Choosing moments to bound the energy of a seven-site cluster with 11 bonds in the Hubbard model

The seven sites have one orbital each, and the 11 bonds are 1–2–…–7, 1–3, 1–6, 1–7, 2–4 and 5–7. The Hamiltonian is H = −t Σ hᵢⱼ + U Σ nᵢ↑nᵢ↓, where hᵢⱼ = Σσ (c†ᵢσ cⱼσ + h.c.) hops along a bond. Here t = 1 and U = 3, so energies are in units of t.

E₀ is the lowest energy of this finite lattice model with five electrons. Which of 11 families of constraints raise a lower bound on it most cheaply?

Bounds are rounded outwards (lower ones down, upper ones up), and in the table of candidates, shares between 1.5% and 2% are rounded down. Unless stated otherwise, gaps and percentages come from the printed numbers.

The one-electron levels are −3.177, −1.732, −0.678, 1 (twice), 1.732 and 1.856, so five free electrons leave an open shell, with one in the orbital at −0.678, at a total of −10.50. With the interaction, the best determinant found gives E₀ ≤ −8.1118, and a Lanczos vector of spin 1/2 over 735 determinants gives E₀ ≤ −8.6145. Their difference, 0.5027, serves as the correlation energy.

A ground state chosen with total Sᶻ = ½ makes the matrix ⟨A†B⟩ positive semidefinite for A, B in any list of operators, and has ⟨A†(Σnᵢ − 5)⟩ = ⟨A†(Sᶻ − ½)⟩ = 0, so the least ⟨H⟩ under these conditions is a lower bound. The first list has 1, cᵢσ, nᵢ, nᵢ↑nᵢ↓, cᵢ↑cᵢ↓, the spins Sᵢ and their adjoints. Averaging over the eight permutations of the sites that preserve H leaves 91 unknown moments, and the bound is −10.4973, which up to rounding is no better than dropping the interaction. No state has the optimal moments found. They make site 2 empty, single and double with probabilities p₀ = 0.322, p₁ = 0.678 and p₂ = 0.000, for which Cauchy–Schwarz limits √(⟨h₁₂⟩² + ⟨h₂₃⟩² + ⟨h₂₄⟩²) to √(8p₁)(√p₀ + √p₂) = 1.32, yet they have √(0.794² + 1.356² + 0.975²) = 1.85.

At site 2 the equations of motion are
  [c₂↑, H] = −c₁↑ − c₃↑ − c₄↑ + 3n₂↓c₂↑,
  [n₂↓c₂↑, H] = 3n₂↓c₂↑ − (n₂↓c₁↑ − S⁻₂c₁↓ + c†₁↓c₂↑c₂↓) − (n₂↓c₃↑ − S⁻₂c₃↓ + c†₃↓c₂↑c₂↓) − (n₂↓c₄↑ − S⁻₂c₄↓ + c†₄↓c₂↑c₂↓).
They suggest some of these 11 candidates, each taken together with adjoints, spin-rotated images and i ↔ j:
- Hubbard operators: nᵢ↓cᵢ↑ on the 7 sites
- spin-flip hops: c†ᵢ↑cⱼ↓ on the 11 bonds
- triplet pairs: cᵢ↑cⱼ↑ on the 11 bonds
- spin-dressed electrons: Sᶻᵢcⱼ↑ + S⁻ᵢcⱼ↓ on the 11 bonds
- pair-dressed holes: c†ⱼ↓cᵢ↑cᵢ↓ on the 11 bonds
- electron triples: cᵢ↑cᵢ↓cⱼ↑ on the 11 bonds
- spin twists: Sᵢ×Sⱼ on the 11 bonds
- distant spin dressings: Sᶻᵢcₖ↑ + S⁻ᵢcₖ↓ on the 10 pairs i, k two bonds apart
- distant pairs: cᵢσ cₖσ′ on the 10 pairs i, k two bonds apart
- three-site operators: the spin-½ parts of c†cc, one factor per site, on the 16 connected triples
- two-site density matrices: ρ ⪰ 0 on the 11 bonds

Each round tries every candidate left. The table gives the share of the remaining gap that it closes, and in brackets the moments that it adds. Of those that close at least 2% and a third of the round's largest share, the best per added moment is kept. A row ends when its family is kept. We stop after six rounds. Figures for sets whose bounds aren't printed use unrounded values.

candidate | round 1 | round 2 | round 3 | round 4 | round 5 | round 6
Hubbard operators | 88% (36) | 85% (16)
spin-flip hops | 14% (138) | 5% (126) | 1.5% (126) | 2% (102) | 2% (85) | 2% (60)
triplet pairs | 0% (48) | 1% (42) | 0% (42) | 0% (42) | 0% (42) | 5% (21)
spin-dressed electrons | 0% (161) | 19% (141) | 58% (181)
pair-dressed holes | 58% (133) | 49% (121) | 21% (167) | 34% (252) | 40% (313)
electron triples | 0% (140) | <0.1% (124) | 0% (124) | 0.4% (110) | 0.1% (110) | 18% (40)
spin twists | 0% (36) | 1% (36) | <0.1% (36) | 0% (29) | 0.1% (22) | 0% (22)
distant spin dressings | 0% (127) | 4% (127) | 34% (149) | 44% (249)
distant pairs | 0% (83) | 2% (83) | 1% (73) | 0.2% (73) | 0% (61) | 0% (42)
three-site operators | 8% (986) | 3% (986) | 37% (1142) | 75% (1409) | 84% (1586) | 86% (1505)
two-site density matrices | 49% (20)

round | added | moments | largest block | seconds for the kept set | E₀ ≥ | gap/correlation energy
1 | two-site density matrices | 111 | 8 | 0.1 | −9.5669 | 189%
2 | Hubbard operators | 127 | 8 | 0.1 | −8.7580 | 29%
3 | spin-dressed electrons | 308 | 12 | 0.3 | −8.6743 | 12%
4 | distant spin dressings | 557 | 18 | 1 | −8.6479 | 6.6%
5 | pair-dressed holes | 870 | 24 | 2.0 | −8.6345 | 4.0%
6 | three-site operators | 2375 | 48 | 41 | −8.6173 | 0.56%

The spin-dressed electrons work together with the two-site density matrices: they raise the bound by under 0.001 in round 1, but by 0.179 in round 2. Once the Hubbard operators are in, the gain from pair-dressed holes falls from 0.469 to 0.030. Leaving one family out of the final set multiplies its gap by 1.82 (two-site density matrices), 28 (Hubbard operators), 6.5 (spin-dressed electrons), 2.4 (distant spin dressings), 2.0 (pair-dressed holes) and 7.1 (three-site operators).

Here are some uncertified moments of the optima found, beside the symmetry-averaged trial state's. Some spin correlations are left out.

moment | round 1 | round 2 | round 6 | trial state
⟨n₁⟩ | 0.843 | 0.762 | 0.741 | 0.741
⟨n₂⟩ | 0.636 | 0.674 | 0.691 | 0.691
⟨n₄⟩ | 0.806 | 0.771 | 0.747 | 0.747
⟨n₁↑n₁↓⟩ | 0.010 | 0.061 | 0.072 | 0.073
⟨n₂↑n₂↓⟩ | 0.033 | 0.059 | 0.066 | 0.066
⟨n₄↑n₄↓⟩ | 0.020 | 0.051 | 0.061 | 0.062
⟨h₁₂⟩ | 0.832 | 0.775 | 0.775 | 0.775
⟨h₂₃⟩ | 1.196 | 1.268 | 1.299 | 1.301
⟨h₂₄⟩ | 0.891 | 0.904 | 0.910 | 0.910
⟨h₄₅⟩ | 0.837 | 0.698 | 0.661 | 0.659
⟨S₁·S₂⟩ | – | – | −0.078 | −0.078
⟨S₂·S₃⟩ | – | – | −0.239 | −0.239
⟨S₂·S₄⟩ | – | – | −0.112 | −0.112
⟨S₄·S₅⟩ | – | – | 0.007 | 0.008

With the multipliers checked in interval arithmetic, the families kept give −8.6173 ≤ E₀ ≤ −8.6145. For other values of U, here is the bracket with the first list and Hubbard operators, and the share of it that one more family closes.

U | −8 | −2 | 1 | 2 | 4 | 8 | 16
E₀ ≤ | −21.192 | −12.423 | −9.747 | −9.125 | −8.195 | −7.127 | −6.248
E₀ ≥ | −22.533 | −12.693 | −9.789 | −9.251 | −8.506 | −7.685 | −7.012
spin-flip hops | 0% | 10% | 0% | 0% | 0% | 0% | 0%
triplet pairs | 0% | 0% | 0% | 0% | 0% | 0% | 0%
spin-dressed electrons | 14% | 36% | 64% | 66% | 66% | 64% | 64%
pair-dressed holes | 29% | 55% | 39% | 34% | 29% | 23% | 17%
electron triples | 0% | 0% | 0% | 0% | 0% | 0% | 0%
spin twists | 0% | 0% | 0% | 0% | 0% | 0% | 0%
distant spin dressings | 11% | 30% | 44% | 45% | 46% | 46% | 40%
distant pairs | 0% | 0% | 0% | 0% | 0% | 0% | 0%
three-site operators | 11% | 54% | 68% | 56% | 41% | 27% | 21%
two-site density matrices | 26% | 43% | 41% | 37% | 34% | 34% | 33%